The total spin of the ground state of a Heisenberg magnet on the complete bipartite graph of 3 + 4 sites

Site i has spin sᵢ and spin vector Sᵢ (ħ = 1). How large can the total spin of a ground state be, and how much does a larger spin cost?
  H = 2S₁·S₄ + 2S₁·S₅ + 2S₁·S₆ + 2S₁·S₇ + 2S₂·S₄ + S₂·S₅ + 2S₂·S₆ + 2S₂·S₇ + 2S₃·S₄ + 2S₃·S₅ + 2S₃·S₆ + S₃·S₇, with all spins 1/2

First take the state with
  S₄ + S₅ + S₆ + S₇ (spin 2) and S₁ + S₂ + S₃ (spin 3/2) coupled to spin 1/2 up, with scalar product −9/2 and ⟨S₁ᶻ⟩ = ⟨S₂ᶻ⟩ = ⟨S₃ᶻ⟩ = −1/6, ⟨S₄ᶻ⟩ = ⟨S₅ᶻ⟩ = ⟨S₆ᶻ⟩ = ⟨S₇ᶻ⟩ = 1/4
In a group of sites at its largest spin p, Sᵢ acts as sᵢ/p times the group's spin, and an inner bond gives sᵢsⱼ. The moments follow from a rule: if spins p and q are coupled to total spin S with Sᶻ = S, the first has the mean z component [S(S+1) + p(p+1) − q(q+1)]/(2S + 2). This gives ⟨H⟩ = 2·(−3/8) + 2·(−3/8) + 2·(−3/8) + 2·(−3/8) + 2·(−3/8) − 3/8 + 2·(−3/8) + 2·(−3/8) + 2·(−3/8) + 2·(−3/8) + 2·(−3/8) − 3/8 = −33/4 = −8.25.

If the spins of two groups of sites add up to p ≥ q, the scalar product of their spin vectors is at least −q(p + 1). Two groups of sites whose spins add up to p and q have, at total spin S, a scalar product of at least [S(S+1) − p(p+1) − q(q+1)]/2. When a block's field μ equals one of its allowed values of S, S(S+1)/2 − μS is least there. A multiplet of spin 3/2 or more has a member with Σᵢ Sᵢᶻ ≥ 3/2. On it, write H as the sum of the left sides in
  (3/5)[S₂·S₇ − (S₂ + S₇)ᶻ] ≥ (3/5)[(2 − 2·(3/4))/2 − 1] = −9/20
  (3/5)[S₃·S₅ − (S₃ + S₅)ᶻ] ≥ −9/20
  (2/5)[S₁·(S₅ + S₇) − (3/2)(S₁ + S₅ + S₇)ᶻ] ≥ (2/5)[(15/4 − 3/4 − 2)/2 − 9/4] = −7/10
  (1/5)S₁·(S₄ + S₅ + S₆ + S₇) ≥ −(1/5)·(1/2)·3 = −3/10
  (2/5)[(S₁ + S₃)·(S₄ + S₅ + S₆) − (3/2)(S₁ + S₃ + S₄ + S₅ + S₆)ᶻ] ≥ (2/5)[(15/4 − 2 − 15/4)/2 − 9/4] = −13/10
  (2/5)[(S₁ + S₂)·(S₄ + S₆ + S₇) − (3/2)(S₁ + S₂ + S₄ + S₆ + S₇)ᶻ] ≥ −13/10
  (S₁ + S₂ + S₃)·(S₄ + S₅ + S₆ + S₇) − (3/2)(S₁ + S₂ + S₃ + S₄ + S₅ + S₆ + S₇)ᶻ ≥ (15/4 − 15/4 − 6)/2 − 9/4 = −21/4
  (3/5)[(S₂ + S₃)·(S₄ + S₆) − (S₂ + S₃ + S₄ + S₆)ᶻ] ≥ (3/5)[(2 − 2·2)/2 − 1] = −6/5
  (33/10)Σᵢ Sᵢᶻ ≥ 99/20
The shared terms add up: 3/5 + 2/5 + 1 = 2 for S₂·S₇, S₃·S₅; −3/5 − (2/5)·(3/2) − 1·(3/2) − 3/5 + 33/10 = 0 for S₂ᶻ, S₃ᶻ; −3/5 − (2/5)·(3/2) − (2/5)·(3/2) − 1·(3/2) + 33/10 = 0 for S₇ᶻ, S₅ᶻ; 2/5 + 1/5 + 2/5 + 1 = 2 for S₁·S₅, S₁·S₇; −(2/5)·(3/2) − (2/5)·(3/2) − (2/5)·(3/2) − 1·(3/2) + 33/10 = 0 for S₁ᶻ; 1/5 + 2/5 + 2/5 + 1 = 2 for S₁·S₄, S₁·S₆; 2/5 + 1 + 3/5 = 2 for S₃·S₄, S₃·S₆, S₂·S₄, S₂·S₆; −(2/5)·(3/2) − (2/5)·(3/2) − 1·(3/2) − 3/5 + 33/10 = 0 for S₄ᶻ, S₆ᶻ. So its energy is at least −6.

Every ground state therefore has spin 1/2, and reaching spin 3/2 costs at least −6 + 33/4 = 9/4 = 2.25. Numerically (uncertified) the two energies are −8.331 and −5.581, so that is 82% of the true cost.